Choosing N-representability conditions beyond P, Q and G: 10 electrons in 8 orbitals of methylglyoxal

Methylglyoxal (C₃H₄O₂, SMILES CC(=O)C=O, with its heavy atoms numbered from the left). Bond lengths in Å: C2–C4 1.53; C4–O5 1.20; C4–H9 1.11. We keep 10 electrons in 8 localized RHF/6-31G orbitals, and freeze the other 28. Filled in the mean field: 1 = sp(O5), 2 = σ(C2–C4), 3 = σ(C4–H9), 4 = π(C4–O5), 5 = p(O5). Empty: 6 = π*(C4–O5), 7 = σ*(C2–C4), 8 = σ*(C4–H9).

H = Σ h_pq E_pq + ½ Σ (pq|rs)(E_pq E_rs − δ_qr E_ps), where E_pq = a_p†a_q + b_p†b_q, and a and b annihilate up and down electrons. Our bounds are for this finite model, defined by these rounded integrals, with h_pq = h_qp, (pq|rs) = (qp|rs) = (rs|pq) and all others zero. Repulsion integrals under 15 were replaced by their mean field. All energies are in millihartree.
h11 = −5219, h22 = −4194, h33 = −4113, h44 = −4751, h55 = −4961, h66 = −4349, h77 = −3257, h88 = −3248, h12 = 21, h13 = 21, h17 = 16, h18 = −18, h23 = −155, h24 = −2, h25 = −133, h27 = 521, h28 = 31, h35 = 136, h37 = 38, h38 = −551, h46 = 416, h57 = −194, h58 = −225, h67 = −3, h68 = 3, h78 = −175
(11|11) = 885, (11|22) = 263, (11|33) = 265, (11|44) = 572, (11|55) = 718, (11|66) = 500, (11|77) = 283, (11|88) = 282, (22|22) = 706, (22|33) = 408, (22|44) = 360, (22|55) = 302, (22|66) = 434, (22|77) = 634, (22|88) = 404, (33|33) = 700, (33|44) = 364, (33|55) = 306, (33|66) = 444, (33|77) = 409, (33|88) = 640, (44|44) = 562, (44|55) = 568, (44|66) = 531, (44|77) = 366, (44|88) = 366, (55|55) = 755, (55|66) = 502, (55|77) = 321, (55|88) = 321, (66|66) = 564, (66|77) = 435, (66|88) = 437, (77|77) = 620, (77|88) = 407, (88|88) = 636
(14|14) = 65, (15|15) = 107, (16|16) = 54, (23|23) = 15, (26|26) = 27, (27|27) = 153, (28|28) = 19, (34|34) = 15, (36|36) = 34, (37|37) = 20, (38|38) = 157, (45|45) = 25, (46|46) = 168, (56|56) = 15, (57|57) = 22, (58|58) = 21, (67|67) = 23, (68|68) = 22, (78|78) = 22
(11|17) = −16, (11|18) = 18, (11|27) = −44, (11|28) = −15, (11|38) = 44, (11|46) = −212, (11|57) = 85, (11|58) = 82, (11|78) = 40, (22|23) = 20, (22|28) = −16, (22|37) = −35, (22|38) = 96, (22|46) = 97, (22|57) = −45, (33|23) = 15, (33|27) = −93, (33|28) = 34, (33|38) = 17, (33|46) = 102, (33|57) = −17, (33|58) = −41, (44|25) = 16, (44|27) = −73, (44|35) = −17, (44|38) = 76, (44|46) = −88, (44|57) = 36, (44|58) = 35, (44|78) = 33, (55|25) = 17, (55|27) = −51, (55|28) = −18, (55|35) = −19, (55|37) = 17, (55|38) = 51, (55|46) = −168, (55|57) = 78, (55|58) = 75, (55|78) = 44, (66|25) = 15, (66|27) = −99, (66|38) = 105, (66|57) = 17, (66|58) = 18, (66|78) = 23, (77|28) = −16, (77|37) = −26, (77|38) = 100, (77|46) = 83, (77|57) = −40, (88|27) = −96, (88|28) = 26, (88|46) = 87, (88|58) = −40
(14|16) = −57, (15|17) = 24, (15|18) = 23, (23|38) = 16, (24|26) = 19, (24|67) = −16, (25|27) = −21, (26|36) = 18, (26|67) = −23, (27|38) = −41, (27|46) = −33, (27|78) = −15, (28|78) = −16, (34|36) = 22, (34|68) = 16, (35|38) = −20, (36|48) = 15, (36|68) = 24, (37|78) = 16, (38|46) = 34, (45|56) = −18, (46|57) = −45, (46|58) = −42, (57|58) = 18

How cheaply can we bound the energy E of the lowest singlet to within 1? The variational 2-RDM (two-electron reduced density matrix) lower bound, or bootstrap, is a semidefinite program. Its unknowns are the one- and two-body moments (expectation values), and it minimizes ⟨H⟩ under conditions that the true state meets. The moments that it finds, the minimizer, need not be those of any state. They can be taken real, and averaged over spin rotations. We start with the sum rules ⟨N⟩ = 10, ⟨E_pq N⟩ = 10⟨E_pq⟩ and ⟨S²⟩ = 0, and with ⟨O†O⟩ ≥ 0 for every O that removes two electrons (the P condition), adds two (Q) or moves one (G). At each step we try further conditions, going on to larger ones, up to a limit, if none gains much. We shortlist them by their results, and from that list keep the cheapest that meets the target, or else the cheapest that gains at least two thirds as much as the best.

For orbital 1, say, α1 = a1†a1, β1 = b1†b1, α1′ = 1 − α1, n1 = E11, m1 = 2 − n1, S1 is its spin, and z1, s1 and d1 project on zero, single and double occupation. A configuration lists the number of electrons in each orbital. The upper bound comes from a trial state, here the lowest singlet eigenvector, at −26894.63. Its main configurations, with their weights rounded down, are 22222000 93.9%, 22202200 3.3%, 22022002 0.72%, 20222020 0.57%, 22211110 0.26%, 22211101 0.22%. Numbers are computed in floating point unless they are called proved. Proved bounds are rounded outwards. Unproved energies and gains can be off by 1 in their last digit, as we round them so that they add up. Working uses the printed numbers, an expectation value given without working uses the unrounded moments, and a 0 may be a small number rounded.

Step 1. P, Q and G give −26903.84, which leaves a gap of 9.21. We show a few of the moments, rounded, in units of 10⁻⁴. We mostly pick ones that differ a lot from the trial state's, or that a test below depends on.
moment | meaning | trial state | minimizer
d7 | σ*(C2–C4) doubly occupied | 65 | 86
m2n7 | holes in σ(C2–C4) times electrons in σ*(C2–C4) | 267 | 358
m3n6 | holes in σ(C4–H9) times electrons in π*(C4–O5) | 48 | 221
m5n7 | holes in p(O5) times electrons in σ*(C2–C4) | 39 | 148
n6n7 | electrons in π*(C4–O5) times electrons in σ*(C2–C4) | 52 | 227
S7·S8 | spin correlation of σ*(C2–C4) and σ*(C4–H9) | −1 | 17
E83² | a pair from σ(C4–H9) to σ*(C4–H9) | −1740 | −1959
Against the trial state, the minimizer changes the terms of H that move no electrons by +12.2. Among the others, it saves most on moving a pair from σ(C4–H9) to σ*(C4–H9) (−3.4), then a pair from σ(C2–C4) to σ*(C2–C4) (−2.6), then two electrons from π(C4–O5) and p(O5) to π*(C4–O5) and σ*(C2–C4) (−2.3).
With K = n6 + n7 + n8 electrons excited, ⟨K(K − 1)⟩/⟨K⟩ would be 1 for double excitations alone. It is 1.05 in the trial state and 1.65 in the minimizer, whose excitations come in larger bunches.

Erdahl's T1 condition is ⟨O†O + OO†⟩ ≥ 0 for any sum O of products of three annihilators. The three-body terms cancel. T2 is like T1, but for products of a creator followed by two annihilators. The negative eigenvalues of the whole T1 matrix, over spin orbitals, add up to −1529 in those units, with most weight on products of the orbitals 368 (12%), 247 (10%), 378 (5%) and 257 (5%). Those of T2 add up to −9193, led by 4†38 (3%), 6†27 (3%), 6†38 (2%) and 3†36 (2%).

To find the numbered tests, we scan thousands of simple inequalities at the minimizer, and pick a few that it breaks, favouring short ones with a large estimated gain.

(1) W = S5·S7 − S7·S8 vanishes unless σ*(C2–C4) has an unpaired electron. If only orbital 5 has one too, W ≥ −¾, and if only 8 has, W ≥ −¼. If both have, W is 0 in the quartet and ±½√3 in the doublets. So, rounding down, W ≥ −⅞ s7.
⟨⅞ s7 + S5·S7 − S7·S8⟩ = ⅞(40) + (−37) − 17 = −19, which is impossible. The trial state gives 22.7. Mixing in 19/41.7 ≈ 46% of the trial state would repair it, so alone it can close at most that much of the gap.

(2) An odd number of electrons in σ(C2–C4), p(O5) and σ*(C2–C4) leaves a net spin. With Y = m2 + m5 − n7 − 1 and T = S2 + S5 + S7, Y + 2Tz is odd, so its square is at least 1, and averaging over rotations gives 3Y² + 4T² ≥ 3.
⟨Y²⟩ = ⟨1 − m2 − m5 + 3 n7 + 2 z2 + 2 z5 + 2 d7 + 2 m2m5 − 2 m2n7 − 2 m5n7⟩ = 10000 − 189 − 141 + 3(212) + 2(86) + 2(15) + 2(86) + 2(100) − 2(358) − 2(148) = 9868
⟨T²⟩ = ⟨¾ s2 + ¾ s5 + ¾ s7 + 2 S2·S5 + 2 S2·S7 + 2 S5·S7⟩ = ¾(17) + ¾(110) + ¾(40) + 2(7) + 2(−9) + 2(−37) ≈ 47
⟨3Y² + 4T² − 3⟩ = 3(9868) + 4(47) − 30000 = −208, which is impossible. The trial state gives 37.

T2′ extends T2 by letting each of its two squares add its own single annihilators, on any of the same orbitals, to O. Braces limit O to some orbitals. Three sets in braces give the orbitals for each of O's three factors. Doublet or quartet limits O to that spin. We can ask that a few orbitals have a positive reduced density matrix, with only the electron numbers and spins that the other orbitals can complete. Its higher moments are new unknowns, shared with any other condition on those orbitals.
A condition's cost is its number of Lagrange multipliers: one for an equation or inequality, and r(r + 1)/2 for each spin block with r rows, which makes 6304 for P, Q and G. Its least eigenvalue is that of its matrix at the current minimizer, in the moments' units, with a row for each distinct product of operators. Its gain is the rise in the bound when we add it and solve again. A density matrix has a row for each allowed state. Higher moments are chosen to make the least eigenvalue as large as possible, even where kept conditions share them.
To search for good orbitals for a type of condition, we estimate the gains of many choices, solve with up to three of the most promising, and list the best. Other candidates may just take the orbitals of a numbered test. In all we solve with 13 conditions, and list 8.
condition | cost | least eigenvalue | gain
(1) alone | 1 | – | 0.07
density matrix of {5,7,8} | 105 | −2.5 | 0.26
density matrix of {2,3,8} | 105 | −2.5 | 0.73
density matrix of {2,5,7} | 105 | −2.2 | 0.52
T1 on {2,3,7,8} | 220 | −31 | 0.87
T1 on {2,3}{7,8}{2,3,5,7} | 289 | −30 | 1.61
T2′ on {2,3,8} | 606 | −25 | 0.47
doublet T2 on {2,3,5,7,8}†{3,7,8}{3,7,8} | 1035 | −25 | 1.22
We keep T1 on {2,3}{7,8}{2,3,5,7}, and the gap falls to 7.60.

Step 2.
moment | meaning | trial state | minimizer
z3 | σ(C4–H9) empty | 80 | 108
m3n6 | holes in σ(C4–H9) times electrons in π*(C4–O5) | 48 | 213
n6n7 | electrons in π*(C4–O5) times electrons in σ*(C2–C4) | 52 | 208
E83² | a pair from σ(C4–H9) to σ*(C4–H9) | −1740 | −1949
E43E86 | electrons from σ(C4–H9) to π(C4–O5) and from π*(C4–O5) to σ*(C4–H9) | −220 | −352
⟨K(K − 1)⟩/⟨K⟩ is 1.68, against 1.05 in the trial state.

The negative eigenvalues of T1 add up to −1224, led by 368 (13%), 247 (10%), 346 (4%) and 446 (4%). Those of T2 add up to −8286, led by 4†38 (4%), 6†27 (3%), 6†46 (3%) and 3†36 (2%).

(3) This tests the amplitude for moving two electrons from σ(C4–H9) and π*(C4–O5) to π(C4–O5) and σ*(C4–H9) with the T2 operators u = b3†a3a8, v = b2†a4a6 and w = b4†a3a6, writing (u,v) for ⟨u†v + vu†⟩.
(u,u) = ⟨α3β3′α8 + α3′β3α8′⟩ = ⟨½ m3 − z3 + ⅔ S3·S8⟩ = ½(233) − 108 + ⅔(−4) ≈ 5.8
(v,v) = ⟨β2′α4α6 + β2α4′α6′⟩ = ⟨½ m4 − ¼ m2m4 + ¼ m2n6 − ¼ m4n6 + ⅓ S2·S4 + ⅓ S2·S6 + ⅓ S4·S6⟩ = ½(835) − ¼(50) + ¼(163) − ¼(1580) + ⅓(−7) + ⅓(5) + ⅓(−54) ≈ 32
(w,w) = ⟨α3β4′α6 + α3′β4α6′⟩ = ⟨½ m3 − ¼ m3m4 − ¼ m3n6 + ¼ m4n6 + ⅓ S3·S4 + ⅓ S3·S6 + ⅓ S4·S6⟩ = ½(233) − ¼(119) − ¼(213) + ¼(1580) + ⅓(−15) + ⅓(8) + ⅓(−54) ≈ 408
(u,v) = 0
(u,w) = ⟨−a8†b4†b3a6⟩ = ⟨−⅓ E43E86 − ⅙ E83E46⟩ = −⅓(−352) − ⅙(118) ≈ 98
(v,w) = ⟨−a4†b4†b2a3⟩ = ⟨−½ E42E43⟩ = −½(140) = −70
For O = 4u − v − w, (O,O) = 16(5.8) + 32 + 408 − 8(0) − 8(98) + 2(−70) ≈ −391, which is impossible. The trial state gives 126.

The stability condition is ⟨[O†, [H, O]]⟩ ≥ 0 for every combination O of the E_pq, which keeps N and S and so can't lower the energy.
We solve with 19 conditions, and list 12. From a long list like this one we also drop some at random, but never the best of all.
condition | cost | least eigenvalue | gain
(3) with any coefficients | 6 | −22 | 0.71
T2′ on {3,4} | 81 | −1.2 | 0.00
density matrix of {2,3,8} | 105 | −2.3 | 0.65
T2 on {2,3,4}†{3,4}{6,8} | 378 | −28 | 0.81
T2 on {2,3,4,6,8}†{3,4}{6,8} | 1030 | −30 | 0.98
doublet T2 on {2,3,5,7,8}†{3,7,8}{3,7,8} | 1035 | −22 | 0.70
doublet T2 on {2,4,6,8}†{3,8}{3,4,6,8} | 1176 | −52 | 1.09
density matrices of {2,3,7,8} and {3,4,6,8} | 1804 | −1.2 | 3.73
stability condition | 2080 | – | 0.00
doublet T2 on {2,3,4,6,7,8}†{3,8}{3,4,6,8} | 2628 | −57 | 1.60
T1 on {2,3,4,6,7,8} | 2695 | −45 | 2.30
quartet T2 on {2,3,4,6,8}†{2,4,6,7,8}{3,4,6,7,8} | 2850 | −43 | 2.89
We keep the density matrices of {2,3,7,8} and {3,4,6,8}, and the gap falls to 3.87.

Step 3.
moment | meaning | trial state | minimizer
m2m5 | holes in σ(C2–C4) times holes in p(O5) | 2 | 68
m2n6 | holes in σ(C2–C4) times electrons in π*(C4–O5) | 32 | 150
m2n7 | holes in σ(C2–C4) times electrons in σ*(C2–C4) | 267 | 314
n6n7 | electrons in π*(C4–O5) times electrons in σ*(C2–C4) | 52 | 173
E74E65 | electrons from π(C4–O5) to σ*(C2–C4) and from p(O5) to π*(C4–O5) | −525 | −663
⟨K(K − 1)⟩/⟨K⟩ is 1.37, against 1.05 in the trial state.

The negative eigenvalues of T1 add up to −714, led by 247 (11%), 267 (9%), 348 (8%) and 568 (6%). Those of T2 add up to −4085, led by 6†27 (3%), 4†27 (3%), 6†38 (3%) and 7†67 (2%).

(4) This tests the amplitude for moving an electron from p(O5) to σ*(C2–C4) with the T2 operators u = b5†a2a7, v = b7†a2a7 and w = b2†a5a7.
(u,u) = ⟨α2β5′α7 + α2′β5α7′⟩ = ⟨½ m2 − ¼ m2m5 − ¼ m2n7 + ¼ m5n7 + ⅓ S2·S5 + ⅓ S2·S7 + ⅓ S5·S7⟩ = ½(172) − ¼(68) − ¼(314) + ¼(108) + ⅓(0) + ⅓(−12) + ⅓(−31) ≈ 3.2
(v,v) = ⟨α2α7β7′ + α2′α7′β7⟩ = ⟨½ n7 − d7 + ⅔ S2·S7⟩ = ½(212) − 79 + ⅔(−12) = 19
(w,w) = ⟨β2′α5α7 + β2α5′α7′⟩ = ⟨½ m5 − ¼ m2m5 + ¼ m2n7 − ¼ m5n7 + ⅓ S2·S5 + ⅓ S2·S7 + ⅓ S5·S7⟩ = ½(106) − ¼(68) + ¼(314) − ¼(108) + ⅓(0) + ⅓(−12) + ⅓(−31) ≈ 73
(u,v) = ⟨b7†b5α2′ − b7†b5α7⟩ = ⟨−½ E75n7 + ⅓ E75m2 − ⅙ E72E25⟩ = −½(17) + ⅓(−8) − ⅙(3) ≈ −11.7
(u,w) = ⟨−a5†b5†b2a2⟩ = ⟨−½ E52²⟩ = −½(35) = −17.5
(v,w) = ⟨−a5†b7†b2a2⟩ = ⟨−½ E52E72⟩ = −½(−9) = 4.5
For O = 5u + 2v + w, (O,O) = 25(3.2) + 4(19) + 73 + 20(−11.7) + 10(−17.5) + 4(4.5) = −162, which is impossible. The trial state gives 158.

We solve with 14 conditions, and list 9.
condition | cost | least eigenvalue | gain
(4) with any coefficients | 6 | −5.2 | 0.03
density matrix of {2,5,7} | 105 | −1.2 | 0.16
T1 on {2,3,5,7,8} | 875 | −18 | 0.53
density matrix of {3,5,7,8} | 902 | −0.41 | 0.64
T2 on {2,4,6,7}†{2,7}{2,5,6,7,8} | 2486 | −23 | 0.45
quartet T2 on {2,3,4,6,8}†{2,4,6,7,8}{3,4,6,7,8} | 2850 | −17 | 0.57
T2′ on {3,5,7,8} | 2928 | −13 | 0.30
quartet T2 on {2,3,4,6,7}†{2,4,5,6,7,8}{3,4,5,6,7,8} | 5565 | −22 | 1.62
T1 on {2,3,4,5,6,7,8} | 6958 | −30 | 1.48
We keep quartet T2 on {2,3,4,6,7}†{2,4,5,6,7,8}{3,4,5,6,7,8}, and the gap falls to 2.25.

Step 4.
moment | meaning | trial state | minimizer
m2n6 | holes in σ(C2–C4) times electrons in π*(C4–O5) | 32 | 105
n6n7 | electrons in π*(C4–O5) times electrons in σ*(C2–C4) | 52 | 124
S1·S8 | spin correlation of sp(O5) and σ*(C4–H9) | 0 | 1
E83² | a pair from σ(C4–H9) to σ*(C4–H9) | −1740 | −1780
E87m1 | an electron from σ*(C2–C4) to σ*(C4–H9), times holes in sp(O5) | 0 | 5
Against the trial state, the minimizer changes the terms of H that move no electrons by +4.73. Among the others, it saves most on moving a pair from σ(C4–H9) to σ*(C4–H9) (−0.62), then a pair from π(C4–O5) to π*(C4–O5) (−0.59), then an electron from σ(C2–C4) to σ(C4–H9) (−0.51).
⟨K(K − 1)⟩/⟨K⟩ is 1.26, against 1.05 in the trial state.

The negative eigenvalues of T1 add up to −127, led by 578 (10%), 388 (9%), 368 (8%) and 358 (8%). Those of T2 add up to −1116, led by 6†46 (3%), 4†46 (3%), 5†27 (3%) and 3†58 (2%).

(5) This tests the amplitude for moving an electron from σ*(C2–C4) to σ*(C4–H9) with the T2′ operators u = b1†a1b7, v = b1†a1b8, w = α1′a8 and x = β1′a8.
(u,u) = ⟨α1β1′β7 + α1′β1β7′⟩ = ⟨½ m1 − z1 − ⅔ S1·S7⟩ = ½(16) − 8 − ⅔(0) = 0
(v,v) = ⟨α1β1′β8 + α1′β1β8′⟩ = ⟨½ m1 − z1 − ⅔ S1·S8⟩ = ½(16) − 8 − ⅔(1) ≈ −0.7, which is already impossible
(w,w) = ⟨α1′α8 + α1′α8′⟩ = ⟨½ m1⟩ = ½(16) = 8
(x,x) = ⟨β1′α8 + β1′α8′⟩ = ⟨½ m1⟩ = ½(16) = 8
(u,v) = ⟨−b8†b7α1′ + b8†b7β1′⟩ = ⟨−⅙ E87m1 + ⅓ E81E17⟩ = −⅙(5) + ⅓(0) ≈ −0.8
(u,w) = ⟨−a8†b1†b7a1⟩ = ⟨⅙ E87m1 − ⅓ E81E17⟩ = ⅙(5) − ⅓(0) ≈ 0.8
(u,x) = ⟨a8†b1†b7a1⟩ = ⟨−⅙ E87m1 + ⅓ E81E17⟩ = −⅙(5) + ⅓(0) ≈ −0.8
(v,w) = ⟨−a1†b8†b1a8⟩ = ⟨⅔ S1·S8⟩ = ⅔(1) ≈ 0.7
(v,x) = ⟨a1†b8†b1a8⟩ = ⟨−⅔ S1·S8⟩ = −⅔(1) ≈ −0.7
(w,x) = ⟨α1′β1′⟩ = ⟨z1⟩ = 8
For O = u + v − w + x, (O,O) = 0 + (−0.7) + 8 + 8 + 2(−0.8) − 2(0.8) + 2(−0.8) − 2(0.7) + 2(−0.7) − 2(8) = −8.3, which is impossible. The trial state gives 0.1.

We solve with 13 conditions, and list 10.
condition | cost | least eigenvalue | gain
(5) with any coefficients | 10 | −2.2 | 0.01
density matrices of {1,2,8}, {1,3,8}, {1,7,8} and {2,5,7} | 420 | −0.25 | 0.03
T2′ on {1,7,8} | 606 | −2.7 | 0.01
T1 on {2,3,5,7,8} | 875 | −7.2 | 0.15
stability condition | 2080 | – | 0.00
T1 on {2,3,4,5,6,7,8} | 6958 | −8.7 | 0.31
T2 on {2,3,5,7,8} | 9150 | −12 | 0.40
all of T1 | 15792 | −9.3 | 0.35
quartet T2 | 25200 | −9.2 | 0.69
T2′ on {2,3,5,6,7,8} | 30201 | −21 | 0.77
We keep quartet T2, and the gap falls to 1.56.

Step 5.
moment | meaning | trial state | minimizer
n6 | electrons in π*(C4–O5) | 808 | 857
m2n6 | holes in σ(C2–C4) times electrons in π*(C4–O5) | 32 | 86
n6n7 | electrons in π*(C4–O5) times electrons in σ*(C2–C4) | 52 | 103
E64² | a pair from π(C4–O5) to π*(C4–O5) | −3593 | −3630
E83² | a pair from σ(C4–H9) to σ*(C4–H9) | −1740 | −1764

The negative eigenvalues of T1 add up to −30, led by 388 (14%), 468 (10%), 267 (9%) and 277 (8%). Those of T2 add up to −233, led by 4†46 (9%), 6†46 (5%), 2†27 (4%) and 4†56 (4%).

condition | cost | least eigenvalue | gain
all of T1 | 15792 | −4.2 | 0.11
T2′ on {2,3,5,6,7,8} | 30201 | −11 | 0.33
doublet T2 on {2,3,4,5,6,7,8}†{2,3,4,5,8}{2,3,6,7,8} | 41328 | −7.1 | 0.46
T2 on {2,3,4,5,6,7}†{2,3,6,7,8}{2,3,4,5,6,7,8} | 43845 | −4.5 | 0.24
We keep T2′ on {2,3,5,6,7,8}, and the gap falls to 1.23.

Step 6.
moment | meaning | trial state | minimizer
m5 | holes in p(O5) | 66 | 81
n6 | electrons in π*(C4–O5) | 808 | 842
m3n6 | holes in σ(C4–H9) times electrons in π*(C4–O5) | 48 | 80
E64² | a pair from π(C4–O5) to π*(C4–O5) | −3593 | −3626
E72E64 | electrons from σ(C2–C4) to σ*(C2–C4) and from π(C4–O5) to π*(C4–O5) | 562 | 623

The negative eigenvalues of T1 add up to −6, led by 388 (21%), 378 (17%), 277 (14%) and 278 (7%). Those of T2 add up to −113, led by 4†46 (15%), 6†46 (10%), 4†56 (7%) and 3†38 (3%).

We solve with 5 conditions, and list 4.
condition | cost | least eigenvalue | gain
density matrix of {1,3,6,7} | 902 | −0.02 | 0.01
all of T1 | 15792 | −2.7 | 0.04
doublet T2 on {2,3,4,5,6,7,8}†{2,4,6,8}{2,3,4,5,6,7,8} | 39340 | −8.2 | 0.38
doublet T2 on {2,3,4,5,6,7,8}†{2,3,4,5,8}{2,3,6,7,8} | 41328 | −3.1 | 0.22
We keep doublet T2 on {2,3,4,5,6,7,8}†{2,4,6,8}{2,3,4,5,6,7,8}, and the gap falls to 0.85.

These six additions cost 102399, and meet the target. Leaving out each addition in turn would lose 0.00, 0.05, 0.00, 0.14, 0.22 and 0.38. So quartet T2, the costliest that the target can spare, could now be dropped, which would save 25200 and leave a gap of 0.99. For comparison, P, Q and G would leave 3.22 with all of T1 at a cost of 15792, or 0.17 with all of T2′ at a cost of 164856.

For the conditions that we kept, the Lagrange multipliers write H as a constant plus terms with nonnegative expectation values (a sum-of-squares certificate, too long to print). Rounding them and the trial state, checking in exact arithmetic and rounding the result outwards proves −26895.49 ≤ E ≤ −26894.62.
Evaluating the certificate in the trial state shows where the remaining gap is, rounded so as to add up: 0.04 in P, 0.08 in Q, 0.19 in G, 0.04 in the density matrices of {2,3,7,8} and {3,4,6,8}, 0.14 in quartet T2, 0.21 in T2′ on {2,3,5,6,7,8} and 0.15 in doublet T2 on {2,3,4,5,6,7,8}†{2,4,6,8}{2,3,4,5,6,7,8}. The other conditions have under 0.01 each.